Conserved strings in an Ising–XXZ model on a bow tie

Each site has a spin ½ with Pauli matrices X, Y, Z, and a string is a product of these. Find the lowest eigenvalue E₀, and the next, of
  (a) H = 4Z₁Z₂ + 2Z₁Z₃ + 4Z₂Z₃ + 4Z₃Z₄ + 2Z₃Z₅ + 4Z₄Z₅ + X₁X₂ + Y₁Y₂ + X₄X₅ + Y₄Y₅
  (b) H = Z₁Z₂ + Z₁Z₃ + Z₂Z₃ + Z₃Z₄ + Z₃Z₅ + Z₄Z₅ + 2X₄X₅ + 2Y₄Y₅ + 2X₁X₂ + 2Y₁Y₂
  (c) H = −Z₁Z₂ − Z₁Z₃ − Z₂Z₃ − Z₃Z₄ − Z₃Z₅ − Z₄Z₅ + X₁X₂ + Y₁Y₂ + X₄X₅ + Y₄Y₅
  (d) H = 2Z₁Z₂ + 4Z₁Z₃ + Z₂Z₃ + Z₃Z₄ + Z₃Z₅ + 4Z₄Z₅ + 2X₁X₂ + 2Y₁Y₂ + 3X₄X₅ + 3Y₄Y₅

Lower bounds are rounded down. Percentages come from the rounded numbers as printed.

(a) A sum Σ aP of mutually anticommuting strings squares to Σ a², so it is at least −√(Σ a²). Splitting the terms into such groups,
  X₁X₂ + 2Z₁Z₃ ≥ −√(1 + 4) = −√5
  Y₁Y₂ + 4Z₂Z₃ ≥ −√(1 + 16) = −√17
  4Z₃Z₄ + X₄X₅ ≥ −√(16 + 1) = −√17
  2Z₃Z₅ + Y₄Y₅ ≥ −√(4 + 1) = −√5
  4Z₁Z₂ + 4Z₄Z₅ ≥ −8 (term by term)
and E₀ ≥ −8 − 2√5 − 2√17 ≥ −20.7184.

The independent strings q₁ = Z₁Z₂ and q₂ = Z₄Z₅ commute with each other and with every term, so each can be set to ±1. Since Z₂Z₃ = q₁·Z₁Z₃, Z₃Z₅ = q₂·Z₃Z₄, Y₁Y₂ = −q₁·X₁X₂, Y₄Y₅ = −q₂·X₄X₅, Z₁Z₂ = q₁, Z₄Z₅ = q₂,
  H = 4q₁ + 4q₂ + (2 + 4q₁)Z₁Z₃ + (1 − q₁)X₁X₂ + (4 + 2q₂)Z₃Z₄ + (1 − q₂)X₄X₅.
Here Z₁Z₃ and X₁X₂ anticommute, and Z₃Z₄ and X₄X₅ anticommute, while the two groups commute. In a sector both groups and their product are traceless, so each gives a square root with either sign.

Each row is a sector. Its lowest level is the constant, if any, minus the length of each vector of coefficients.
q₁ q₂ | constant | coefficients of Z₁Z₃, X₁X₂ | coefficients of Z₃Z₄, X₄X₅ | lowest level
+ + | 8 | (6, 0) | (6, 0) | −4
+ − | 0 | (6, 0) | (2, 2) | −6 − 2√2 ≈ −8.828
− + | 0 | (−2, 2) | (6, 0) | −6 − 2√2 ≈ −8.828
− − | −8 | (−2, 2) | (2, 2) | −8 − 4√2 ≈ −13.657

Each choice of the q's and of the roots' signs holds two states. So E₀ = −8 − 4√2 ≈ −13.6569, with two states. The next level is −6 − 2√2, and the gap is 2 + 2√2 ≈ 4.8284. The first bound was 52% too low.

(b) Grouping the terms,
  2X₁X₂ + Z₁Z₃ ≥ −√(4 + 1) = −√5
  2Y₁Y₂ + Z₂Z₃ ≥ −√(4 + 1) = −√5
  Z₃Z₄ + 2X₄X₅ ≥ −√(1 + 4) = −√5
  Z₃Z₅ + 2Y₄Y₅ ≥ −√(1 + 4) = −√5
  Z₁Z₂ + Z₄Z₅ ≥ −2 (term by term)
and E₀ ≥ −2 − 4√5 ≥ −10.9443.

Since Z₂Z₃ = q₁·Z₁Z₃, Z₃Z₅ = q₂·Z₃Z₄, Y₄Y₅ = −q₂·X₄X₅, Y₁Y₂ = −q₁·X₁X₂, Z₁Z₂ = q₁, Z₄Z₅ = q₂,
  H = q₁ + q₂ + (1 + q₁)Z₁Z₃ + (2 − 2q₁)X₁X₂ + (1 + q₂)Z₃Z₄ + (2 − 2q₂)X₄X₅.

q₁ q₂ | constant | coefficients of Z₁Z₃, X₁X₂ | coefficients of Z₃Z₄, X₄X₅ | lowest level
+ + | 2 | (2, 0) | (2, 0) | −2
+ − | 0 | (2, 0) | (0, 4) | −6
− + | 0 | (0, 4) | (2, 0) | −6
− − | −2 | (0, 4) | (0, 4) | −10

Each choice of the q's and of the roots' signs holds two states. So E₀ = −10, with two states. The next level is −6, and the gap is 4. The first bound was 9.4% too low.

(c) Grouping the terms,
  X₁X₂ − Z₁Z₃ ≥ −√(1 + 1) = −√2
  Y₁Y₂ − Z₂Z₃ ≥ −√(1 + 1) = −√2
  −Z₃Z₄ + X₄X₅ ≥ −√(1 + 1) = −√2
  −Z₃Z₅ + Y₄Y₅ ≥ −√(1 + 1) = −√2
  −Z₁Z₂ − Z₄Z₅ ≥ −2 (term by term)
and E₀ ≥ −2 − 4√2 ≥ −7.6569.

Since Z₂Z₃ = q₁·Z₁Z₃, Z₃Z₅ = q₂·Z₃Z₄, Y₁Y₂ = −q₁·X₁X₂, Y₄Y₅ = −q₂·X₄X₅, Z₁Z₂ = q₁, Z₄Z₅ = q₂,
  H = −q₁ − q₂ + (−1 − q₁)Z₁Z₃ + (1 − q₁)X₁X₂ + (−1 − q₂)Z₃Z₄ + (1 − q₂)X₄X₅.

q₁ q₂ | constant | coefficients of Z₁Z₃, X₁X₂ | coefficients of Z₃Z₄, X₄X₅ | lowest level
+ + | −2 | (−2, 0) | (−2, 0) | −6
+ − | 0 | (−2, 0) | (0, 2) | −4
− + | 0 | (0, 2) | (−2, 0) | −4
− − | 2 | (0, 2) | (0, 2) | −2

Each choice of the q's and of the roots' signs holds two states. So E₀ = −6, with two states. The next level is −4, and the gap is 2. The first bound was 28% too low.

(d) Grouping the terms,
  2X₁X₂ + 4Z₁Z₃ ≥ −√(4 + 16) = −2√5
  2Y₁Y₂ + Z₂Z₃ ≥ −√(4 + 1) = −√5
  Z₃Z₄ + 3X₄X₅ ≥ −√(1 + 9) = −√10
  Z₃Z₅ + 3Y₄Y₅ ≥ −√(1 + 9) = −√10
  2Z₁Z₂ + 4Z₄Z₅ ≥ −6 (term by term)
and E₀ ≥ −6 − 3√5 − 2√10 ≥ −19.0328.

As before,
  H = 2q₁ + 4q₂ + (4 + q₁)Z₁Z₃ + (2 − 2q₁)X₁X₂ + (1 + q₂)Z₃Z₄ + (3 − 3q₂)X₄X₅.

q₁ q₂ | constant | coefficients of Z₁Z₃, X₁X₂ | coefficients of Z₃Z₄, X₄X₅ | lowest level
+ + | 6 | (5, 0) | (2, 0) | −1
+ − | −2 | (5, 0) | (0, 6) | −13
− + | 2 | (3, 4) | (2, 0) | −5
− − | −6 | (3, 4) | (0, 6) | −17

Each choice of the q's and of the roots' signs holds two states. So E₀ = −17, with two states. The next level is −13, and the gap is 4. The first bound was 12% too low.